Ground-state conditions that use the Hamiltonian: 5 electrons in 5 orbitals of the radical C#C[S] with its C2–S bond stretched to 4.10 Å

The radical C₂HS (SMILES C#C[S], with its heavy atoms numbered from the left), with its C2–S bond stretched from 1.63 to 4.10 Å. It lies along z. Bond lengths in Å: C1–C2 1.22. We keep 5 electrons in 5 atom-centred combinations of ROHF/6-31G* orbitals of the doublet, and freeze the other 24. They are 1 = sp(C2→S), 2 = p(S→C2), 3 = px(C1), 4 = px(C2), 5 = py(S).

H = Σ h_pq E_pq + ½ Σ (pq|rs)(E_pq E_rs − δ_qr E_ps), where E_pq = a_p†a_q + b_p†b_q, and a and b annihilate up and down electrons. Our bounds are for this finite model, defined by these rounded integrals, with h_pq = h_qp, (pq|rs) = (qp|rs) = (rs|pq) and all others zero. All energies are in millihartree.
h11 = −1727, h22 = −1263, h33 = −1216, h44 = −1529, h55 = −1226, h12 = 1, h34 = −162
(11|11) = 649, (11|22) = 164, (11|33) = 291, (11|44) = 550, (11|55) = 144, (22|22) = 446, (22|33) = 111, (22|44) = 145, (22|55) = 417, (33|33) = 624, (33|44) = 355, (33|55) = 98, (44|44) = 630, (44|55) = 126, (55|55) = 494
(12|12) = 2, (13|13) = 4, (14|14) = 70, (23|23) = 1, (24|24) = 1, (25|25) = 26, (34|34) = 7
(11|12) = −8, (11|34) = −18, (22|12) = −5, (22|34) = −1, (33|12) = −8, (33|34) = −8, (44|12) = −8, (44|34) = −7, (55|12) = −5, (55|34) = −1
(13|14) = −10, (13|23) = −1, (13|24) = −1, (14|23) = 1, (14|24) = 4, (15|25) = −1

We want to raise a lower bound on the energy E of the lowest doublet by using that it is an eigenstate, and not just any state. The variational 2-RDM (two-electron reduced density matrix) lower bound, or bootstrap, is a semidefinite program. Its unknowns are the one- and two-body moments (expectation values), and it minimizes ⟨H⟩ under conditions that the true state meets. The moments that it finds, the minimizer, need not be those of any state. They can be taken real, and averaged over spin rotations and the changes of orbitals' signs that leave H unchanged. For an open shell, averaging over rotations makes the program smaller but the bound weaker. They obey the sum rules ⟨N⟩ = 5, ⟨E_pq N⟩ = 5⟨E_pq⟩ and ⟨S²⟩ = ¾. The usual conditions are ⟨O†O⟩ ≥ 0 for every O that removes two electrons (the P condition), adds two (Q) or moves one (G), and each splits into a singlet and a triplet block by the spin of O. We first tried the removal and attachment conditions below on top of P, Q and G, with thresholds just under the exact ones, but together they closed under 1% of the gap. So, to give them more to do, we start with P alone. At each step we try further conditions, going on to larger ones, up to a limit, if none gains much. We shortlist them by their results, and from that list keep the cheapest that gains at least nine tenths as much as the best.

For orbital 1, say, α1 = a1†a1, β1 = b1†b1, α1′ = 1 − α1, n1 = E11, q1 = n1 − 1, S1 is its spin, and s1 projects on single occupation. A configuration lists the number of electrons in each orbital. The upper bound comes from a trial state, here the lowest doublet eigenvector, at −4886.563. Its main configurations, with their weights rounded down, are 11111 67.1%, 11021 17.0%, 11201 14.0%, 20111 0.84%, 20201 0.31%, 02111 0.30%. Numbers are computed in floating point unless they are called proved. Proved bounds are rounded outwards. Unproved energies and gains can be off by 1 in their last digit, as we round them so that they add up. Working uses the printed numbers, an expectation value given without working uses the unrounded moments, and a 0 may be a small number rounded.

If O takes the state into sectors whose energies are all at least E + Δ, then ⟨O†[H, O]⟩ ≥ Δ⟨O†O⟩. With O a combination of single annihilators (removal) or creators (attachment), this is a matrix condition on the two-body moments, as in the extended Koopmans theorem.

We need proved thresholds Δ. The trial state proves E ≤ −4886.563, and P, Q and G prove these bounds on the neighbouring sectors, all rounded outwards.
Removing an electron gives a singlet, at least −4501.792, or a triplet, at least −4502.281. So removal energies are at least −4502.281 − (−4886.563) ≥ 384.
Adding an electron gives a singlet, at least −4906.306, or a triplet, at least −4937.416. So attachment energies are at least −4937.416 − (−4886.563) ≥ −51.

Step 1. P alone gives −5943.051, which leaves a gap of 1056.488. We show a few of the moments, rounded, in units of 10⁻³. We mostly pick ones that differ a lot from the trial state's, or that a test below depends on.
moment | meaning | trial state | minimizer
q5 | excess electrons in py(S) | 0 | 1500
s3 | px(C1) singly occupied | 683 | 0
q1q5 | excess electrons in sp(C2→S) times excess electrons in py(S) | 0 | 5999
q2q5 | excess electrons in p(S→C2) times excess electrons in py(S) | 0 | −1499
q3q4 | excess electrons in px(C1) times excess electrons in px(C2) | −317 | 1000
E43² | a pair from px(C1) to px(C2) | 315 | 0
E12E43 | electrons from p(S→C2) to sp(C2→S) and from px(C1) to px(C2) | 184 | 0
Against the trial state, the minimizer changes the terms of H that move no electrons by −1403.63. Among the others, it saves most on moving a pair from px(C1) to px(C2) (−2.21).

The largest Δ at which each condition holds in the trial state is 454 for removal and 2 for attachment, and in the minimizer 650 and −342. That leaves out the eigenvectors of the right-hand side's matrix with eigenvalues under 0.0001.

At each step we search separately for broken removal and attachment inequalities, and reserve up to two numbered tests for them in this step, and up to one in each later step, even if other kinds of test promise more. To find the other numbered tests, we scan thousands of simple inequalities at the minimizer, and pick a few that it breaks, favouring short ones with a large estimated gain.

(1) This tests the energy of adding an electron to px(C1), with O = a3†. We write out the commutator's largest terms, with the moments as plain numbers, and add the others last.
⟨O†[H, O]⟩ = ⟨−144.5 q1q3 + 144.5 q1 − 183.5 + 183.5 q3 + 175.75 q4 − 175.75 q3q4 + 49 q5 + …⟩ = −144.5(−1.4996) + 144.5(1.4996) − 183.5 + 183.5(−1) + 175.75(−1) − 175.75(1) + 49(1.5) + (−37.4) ≈ −249.02
⟨O†O⟩ = ⟨½ − ½ q3⟩ = 1
With Δ = −51, ⟨O†[H, O]⟩ − Δ⟨O†O⟩ = −249.02 + 51(1) = −198.02, which is impossible. The trial state gives 185.92. Mixing in 198.02/383.94 ≈ 52% of the trial state would repair it, so alone it can close at most that much of the gap.

(2) X = α2 + β2 + α5 + β5 − α1 − 1 takes integer values, so X(X − 1) ≥ 0.
⟨½X(X − 1)⟩ = ⟨1 + 2 α1 − α2 − β2 − α5 − β5 − α1α2 − α1β2 − α1α5 − α1β5 + α2β2 + α2α5 + β2α5 + α2β5 + β2β5 + α5β5⟩ = 1000 + 2(1250) − 0 − 0 − 1250 − 1250 − 0 − 0 − 2000 − 3000 + 0 + 0 + 0 + 0 + 0 + 0 = −4000, which is impossible. The trial state gives 17.8.

Erdahl's T2 condition is ⟨O†O + OO†⟩ ≥ 0 for any sum O of products of a creator followed by two annihilators. The three-body terms cancel. Three sets in braces give the orbitals for each of O's three factors. Doublet or quartet limits O to that spin.
A condition's cost is its number of Lagrange multipliers: one for an equation or inequality, and r(r + 1)/2 for each spin block with r rows, which makes 1000 for P, Q and G. Its least eigenvalue is that of its matrix at the current minimizer, in the moments' units, with a row for each distinct product of operators. Its gain is the rise in the bound when we add it and solve again.
To search for good orbitals for a type of condition, we estimate the gains of many choices, solve with up to three of the most promising, and list the best. Other candidates may just take the orbitals of a numbered test. In all we solve with 14 conditions, and list 11.
condition | cost | least eigenvalue | gain
(2) alone | 1 | – | 416.951
T2 on {1}†{5}{5} | 1 | −3749 | 69.017
(1) alone | 1 | – | 33.734
quartet T2 on {5}†{1}{3,4} | 3 | −1750 | 101.618
attachment energies ≥ −51 | 15 | – | 34.080
removal energies ≥ 384 | 15 | – | 0.000
(2) for every choice of orbitals | 30 | – | 816.020
triplet Q | 55 | −250 | 298.868
singlet Q | 120 | −1500 | 463.882
singlet G | 325 | −3750 | 1024.728
triplet G | 325 | −1750 | 291.694
We keep singlet G, and the gap falls to 31.760.

Step 2.
moment | meaning | trial state | minimizer
q1 | excess electrons in sp(C2→S) | 8 | 351
q4 | excess electrons in px(C2) | 29 | −239
s1 | sp(C2→S) singly occupied | 982 | 832
S1·S2 | spin correlation of sp(C2→S) and p(S→C2) | −505 | −990
E21 | an electron from sp(C2→S) to p(S→C2) | 222 | 329

(3) This tests a diagonal element of Q on sp(C2→S), with u = a1†b1†.
⟨u†u⟩ = ⟨α1′β1′⟩ = ⟨1 − α1 − β1 + α1β1⟩ = 1000 − 676 − 676 + 260 = −92, which is impossible. The trial state gives 4.8.

(4) X = −q3 − q4, or 2 less the electrons in px(C1) and px(C2), takes integer values, so X² ≥ X.
⟨X⟩ = ⟨−q3 − q4⟩ = −(−102) − (−239) = 341
⟨X²⟩ = ⟨2 − s3 − s4 + 2 q3q4⟩ = 2000 − 732 − 666 + 2(−224) = 154
⟨½X(X − 1)⟩ = ½(154) − ½(341) = −93.5, which is impossible. The trial state gives 0.1.

The stability condition is ⟨[O†, [H, O]]⟩ ≥ 0 for every combination O of the E_pq, which keeps N and S and so can't lower the energy.
We solve with 13 conditions, and list 11.
condition | cost | least eigenvalue | gain
(3) alone | 1 | – | 15.339
(4) for every choice of orbitals | 10 | – | 13.706
removal energies ≥ 384 | 15 | – | 0.000
attachment energies ≥ −51 | 15 | – | 0.000
quartet T2 on {1,5}†{1,5}{2,5} | 21 | −307 | 1.063
T2 on {3,4}†{1}{1,2} | 24 | −278 | 3.552
(2) for every choice of orbitals | 30 | – | 0.000
triplet Q | 55 | −171 | 1.183
singlet Q | 120 | −149 | 20.726
triplet G | 325 | −247 | 7.883
stability condition | 325 | – | 0.000
The last addition has cut the gain of attachment energies ≥ −51 from 34.080 to 0.000. We keep singlet Q, and the gap falls to 11.034.

Step 3. The unit is now 10⁻⁴.
moment | meaning | trial state | minimizer
S1·S2 | spin correlation of sp(C2→S) and p(S→C2) | −5052 | −7342
S1·S3 | spin correlation of sp(C2→S) and px(C1) | −1081 | −2142
S1·S5 | spin correlation of sp(C2→S) and py(S) | −4497 | −1885
S3·S4 | spin correlation of px(C1) and px(C2) | −4924 | −5273
E21 | an electron from sp(C2→S) to p(S→C2) | 2218 | 2783

(5) W = 5 S3·S4 − 3 S1·S4 vanishes unless px(C2) has an unpaired electron. If only orbital 3 has one too, W ≥ −15/4, and if only 1 has, W ≥ −¾. If both have, W is ½ in the quartet and −4 or 3 in the doublets. So W ≥ −4 s4.
⟨4 s4 + 5 S3·S4 − 3 S1·S4⟩ = 4(7035) + 5(−5273) − 3(1347) = −2266, which is impossible. The trial state gives 45.

(6) X = α1 + α3 + α4 − 1 takes integer values, so X(X − 1) ≥ 0.
⟨½X(X − 1)⟩ = ⟨1 − α1 − α3 − α4 + α1α3 + α1α4 + α3α4⟩ = 10000 − 5085 − 4854 − 5137 + 1766 + 3044 + 0 = −266, which is impossible. The trial state gives 0.1.

We can ask that a few orbitals have a positive reduced density matrix, with only the electron numbers and spins that the other orbitals can complete. Its higher moments are new unknowns, shared with any other condition on those orbitals. A density matrix has a row for each allowed state. Higher moments are chosen to make the least eigenvalue as large as possible, even where kept conditions share them.
We solve with 13 conditions, and list 11.
condition | cost | least eigenvalue | gain
(6) alone | 1 | – | 3.192
(3) alone | 1 | – | 0.000
(6) for every choice of orbitals | 10 | – | 3.401
T2 on {1,2}†{3}{4} | 13 | −262 | 0.886
removal energies ≥ 384 | 15 | – | 0.000
attachment energies ≥ −51 | 15 | – | 0.000
quartet T2 on {1,3,4}†{3}{1,4} | 21 | −256 | 4.734
triplet Q | 55 | −10 | 0.002
(5) for every choice of orbitals | 60 | – | 3.784
density matrix of {1,3,4} | 103 | −28 | 8.781
triplet G | 325 | −560 | 4.122
We keep the density matrix of {1,3,4}, and the gap falls to 2.253.

Step 4.
moment | meaning | trial state | minimizer
s2 | p(S→C2) singly occupied | 9822 | 9767
S1·S2 | spin correlation of sp(C2→S) and p(S→C2) | −5052 | −7349
S1·S5 | spin correlation of sp(C2→S) and py(S) | −4497 | −2720
E21 | an electron from sp(C2→S) to p(S→C2) | 2218 | 2847
E41² | a pair from sp(C2→S) to px(C2) | −7 | −16
Against the trial state, the minimizer changes the terms of H that move no electrons by +1.25. Among the others, it saves most on moving an electron from sp(C2→S) to p(S→C2) (−4.71).

(7) W = 3 S1·S2 − 5 S2·S5 vanishes unless p(S→C2) has an unpaired electron. If only orbital 1 has one too, W ≥ −9/4, and if only 5 has, W ≥ −5/4. If both have, W is −½ in the quartet and −3 or 4 in the doublets. So W ≥ −3 s2.
⟨3 s2 + 3 S1·S2 − 5 S2·S5⟩ = 3(9767) + 3(−7349) − 5(2388) = −4686, which is impossible. The trial state gives 2086. So alone it can close at most 4686/6772 ≈ 69% of the gap.

We solve with 10 conditions, and list 8.
condition | cost | least eigenvalue | gain
(7) alone | 1 | – | 0.474
removal energies ≥ 384 | 15 | – | 0.000
attachment energies ≥ −51 | 15 | – | 0.000
quartet T2 on {1,3,4}†{3}{1,4} | 21 | 13 | 0.000
T2 on {3,4}†{1}{1,2} | 24 | −680 | 1.006
triplet Q | 55 | −13 | 0.009
quartet T2 on {1,4}†{1,3,4}{2,3,4} | 78 | −518 | 0.913
triplet G | 325 | −560 | 0.987
We keep T2 on {3,4}†{1}{1,2}, and the gap falls to 1.247.

Step 5.
moment | meaning | trial state | minimizer
S1·S2 | spin correlation of sp(C2→S) and p(S→C2) | −5052 | −6852
S1·S5 | spin correlation of sp(C2→S) and py(S) | −4497 | −2794
S4·S5 | spin correlation of px(C2) and py(S) | −691 | 204
E21 | an electron from sp(C2→S) to p(S→C2) | 2218 | 2784
E41² | a pair from sp(C2→S) to px(C2) | −7 | −27

(8) This tests the spins and occupations of sp(C2→S), p(S→C2) and py(S) with the T2 operators u = a5†a1a2, v = b5†a1b2 and w = b5†b1a2, writing (u,v) for ⟨u†v + vu†⟩.
(u,u) = ⟨α1α2α5′ + α1′α2′α5⟩ = ⟨α5 + α1α2 − α1α5 − α2α5⟩ = 4997 + 179 − 1616 − 3261 = 299
(v,v) = ⟨α1β2β5′ + α1′β2′β5⟩ = ⟨β5 + α1β2 − α1β5 − β2β5⟩ = 4997 + 4747 − 3479 − 3261 = 3004
(w,w) = ⟨β1α2β5′ + β1′α2′β5⟩ = ⟨β5 + β1α2 − β1β5 − α2β5⟩ = 4997 + 4747 − 1616 − 1666 = 6462
(u,v) = ⟨a2†b5†b2a5⟩ = −1596
(u,w) = ⟨a1†b5†b1a5⟩ = 1863
(v,w) = ⟨−a1†b2†b1a2⟩ = −4568
For O = 6u + 5v + w, (O,O) = 36(299) + 25(3004) + 6462 + 60(−1596) + 12(1863) + 10(−4568) = −26758, which is impossible. The trial state gives 9012. So alone it can close at most 26758/35770 ≈ 75% of the gap.

T1 is like T2, but for products of three annihilators. T2′ extends T2 by letting each of its two squares add its own single annihilators, on any of the same orbitals, to O. Braces limit O to some orbitals.
We solve with 16 conditions, and list 10.
condition | cost | least eigenvalue | gain
(8) alone | 1 | – | 0.240
T2 on {5}†{1}{2} | 4 | −485 | 0.327
removal energies ≥ 384 | 15 | – | 0.000
attachment energies ≥ −51 | 15 | – | 0.000
quartet T2 on {2,5}†{1,5}{2,5} | 21 | −407 | 0.110
T2 on {1,2}†{5}{2,5} | 24 | −418 | 0.342
triplet Q | 55 | −23 | 0.002
T2′ on {1,2} | 81 | −24 | 0.031
T1 on {1,2,4,5} | 220 | −493 | 0.691
triplet G | 325 | −62 | 0.044
We keep T1 on {1,2,4,5}, and the gap falls to 0.556.

How much does the threshold matter? The least attachment energy, from the sectors' lowest eigenvalues, is −30.8. We impose the attachment condition with several thresholds, valid or not.
Δ | bound at the start | with our other additions
−251 | −5930.980 | −4887.119
−51 | −5908.971 | −4887.119
7 | −5900.789 | −4886.997
52 | −5891.314 | −4834.785
102 | −5866.266 | over 100 above the trial state
From Δ = 52 on, a result lies above the trial state's −4886.563. So a threshold that is only guessed can give a false bound.

Our five additions cost 792. Leaving out each addition in turn would lose 3.951, 0.761, 9.789, 0.199 and 0.691. For comparison, P, Q and G leave 6.912 alone, or 0.058 with all of T2′.

For the member of the multiplet with Sz = S, which S₊ annihilates, instead of the average over rotations, P, Q and G alone would cost 2795 and leave an energy gap of 4.936.

For the conditions that we kept, the Lagrange multipliers write H as a constant plus terms with nonnegative expectation values (a sum-of-squares certificate, too long to print). Rounding them and the trial state, checking in exact arithmetic and rounding the result outwards proves −4887.120 ≤ E ≤ −4886.563.
Evaluating the certificate in the trial state shows where the remaining gap is, rounded so as to add up: 0.067 in P, 0.250 in singlet G, 0.013 in singlet Q, 0.040 in the density matrix of {1,3,4}, 0.078 in T2 on {3,4}†{1}{1,2} and 0.108 in T1 on {1,2,4,5}.